From density inequalities to an energy bound: Cf⁷⁺

The californium ion Cf⁷⁺ has 91 electrons and a fixed nucleus, with H = Σᵢ(−½∇ᵢ² − 98/rᵢ) + W (continuum, nonrelativistic, atomic units), where W sums 1/rᵢⱼ over 4095 pairs. A state with density ρ has kinetic energy T ≥ K∫ρ^(5/3) with K = 2.235 (Lieb–Thirring, with Frank, Hundertmark, Jex and Nam's constant), and ⟨W⟩ ≥ D(ρ) − C∫ρ^(4/3) with C = 1.68 (Lieb–Oxford), where D is the Hartree energy. Use them to bound Cf⁷⁺'s lowest energy E.

Bounds are rounded outwards (lower ones down, upper ones up). Gaps and percentages come from the printed numbers.

The Hartree–Fock determinant [Xe] 4f¹⁴ 5d¹⁰ 5f⁷ 6s² 6p⁴ ¹⁰P° gives E ≤ −29805. It has T = 29806 against K∫ρ^(5/3) = 22198, and a repulsion 476 below its Hartree energy against the allowance C∫ρ^(4/3) = 1043 (ρ spherically averaged). So Lieb–Thirring gives away 7608, or 26% of T, and Lieb–Oxford 567.

Without W, Lieb–Thirring gives E ≥ −1.471 × 98² × 91^(1/3) ≥ −63545, where the exact shells give −98²(2/2 + 8/8 + 18/18 + 32/32 + 31/50) ≥ −44371. To keep W, use D(ρ) ≥ ∫Vρ − D(σ), which drops D(ρ − σ) ≥ 0. Here σ is a sum of Gaussians of charges q and radii a, with the potential V = Σq erf(r/a)/r. Then E ≥ 91μ − D(σ) + ∫min[Kρ^(5/3) − Cρ^(4/3) − (98/r − V + μ)ρ], minimized over ρ at each point. With (q, a) = (2.3, 0.0097), (12.4, 0.047), (33.8, 0.15), (41.7, 0.47) and μ = −5.7, E ≥ −45097. That is still 726 below the bare shells.

Instead, apply Lieb–Thirring only to a share ε of T, just to tame the concave term, and keep the rest exact. As f(ρ) = εKρ^(5/3) − Cρ^(4/3) ≥ −C²ρ/(4εK), that costs about εT + 91C²/(4εK) = 29806ε + 28.7/ε, which suggests ε ≈ 0.031. The full bound is best at ε = 0.03, which leaves 91 electrons in h = −0.485∇² − 98/r + V − C²/(0.12K), a shift of about 10.5. Then (q, a) = (1.2, 0.0087), (5.2, 0.034), (15, 0.092), (36.8, 0.25), (32, 0.78) gives D(σ) ≤ 11362.66 (the unrounded sum of self-energies near 66.0, 317, 976, 2161, 524 and cross terms near 201, 220, 199, 55.5, 897, 856, 240, 2338, 690, 1622) and, per electron, the lower bounds 1s² −4317.63, 2s² −764.04, 2p⁶ −739.92, 3s² −204.82, 3p⁶ −193.11, 3d¹⁰ −171.36, 4s² −62.70, 4p⁶ −57.27, 4d¹⁰ −47.17, 4f¹⁴ −33.15, 5s² −24.38, 5p⁶ −22.19, 5d¹⁰ −18.35, 6s² −14.70, 6p⁶ −14.08, 5f⁵ −13.85, so E ≥ −19838.11 − 11362.66 ≥ −31201.

A better line under f is a tangent to its convex envelope g, taken at the local value of σ: f(ρ) ≥ g(σ) + g′(σ)(ρ − σ). For ε = 0.045, g = f above ρ = (C/(2εK))³ = 583, where the determinant has about 23 electrons. Now h = −0.4775∇² − 98/r + V + g′(σ), with (q, a) = (0.14, 0.0044), (1.2, 0.01), (5.4, 0.036), (14.9, 0.094), (36.7, 0.25), (31.7, 0.77). The tables give its terms at a few radii (adding V's parts as rounded), and then its filled levels beside the unscreened ones.

r | σ | V | g′(σ)
0.01 | 104000 | 14 + 101 + 165 + 178 + 166 + 46 = 670 | 265
0.03 | 13700 | 5 + 40 + 137 + 173 + 165 + 46 = 566 | 42.4
0.1 | 1420 | 1 + 12 + 54 + 129 + 157 + 46 = 399 | −4.00
0.3 | 111 | 0.5 + 4.0 + 18.0 + 49.7 + 111.4 + 44.2 = 227.8 | −7.02
1 | 2.31 | 0.1 + 1.2 + 5.4 + 14.9 + 36.7 + 29.6 = 87.9 | −7.02
3 | under 0.001 | 0.05 + 0.40 + 1.80 + 4.97 + 12.23 + 10.57 = 30.02 | −7.02

subshell | electrons | −98²/(1.91n²) | determinant's orbital energy | level ≥
1s | 2 | −5028 | −4240 | −4155.81
2s | 2 | −1257 | −755 | −743.18
2p | 6 | −1257 | −731 | −722.51
3s | 2 | −559 | −200 | −199.40
3p | 6 | −559 | −188 | −188.99
3d | 10 | −559 | −166 | −169.17
4s | 2 | −314 | −56.3 | −58.95
4p | 6 | −314 | −50.7 | −53.89
4d | 10 | −314 | −40.4 | −44.27
4f | 14 | −314 | −25.9 | −30.70
5s | 2 | −201 | −15.8 | −20.91
5p | 6 | −201 | −13.4 | −18.83
5d | 10 | −201 | −9.19 | −15.09
6s | 2 | −140 | −4.83 | −11.31
6p | 6 | −140 | −4.11 | −10.70
5f | 5 | −201 | −4.45 | −10.61

With D(σ) ≤ 11410.34 (the unrounded sum of self-energies near 1.78, 57.4, 323, 942, 2149, 521 and cross terms near 17.4, 23.5, 25.0, 23.2, 6.50, 196, 213, 199, 55.7, 902, 885, 251, 2310, 687, 1622) and ∫[σg′(σ) − g(σ)] ≤ 396.58, E ≥ −19116.79 − 11410.34 − 396.58 ≥ −30924. Other shares, with σ refitted, give:

ε | constant shift: E ≥ | tangent: E ≥ | gain
0.01 | −32505 | −32497 | 8
0.02 | −31371 | −31296 | 75
0.09 | −32557 | −31147 | 1410
0.2 | −36813 | −32047 | 4766

Evaluating each step in the determinant splits the gap (uncertified):

step | constant, ε = 0.03 | tangent, ε = 0.045
Lieb–Oxford | 567 | 567
Lieb–Thirring on εT | 228 | 342
replacing f by a line | 581 | 195
D(ρ − σ) | 3 | 3
the rest (orbital relaxation, mesh and rounding) | 17 | 12

The pointwise, constant and tangent bounds miss the determinant by 51%, 4.7% and 3.8% of its energy. In the last, Lieb–Oxford causes 51% of the gap. The bound −30924 closes 92% of the bare shells' gap. Onsager's smearing, which needs no share of T, gives the best bound, E ≥ −30268. The pointwise, constant and tangent bounds took 0.4, 1 and 7 seconds, but the constant one started from the σ of Onsager's bound, which took 6.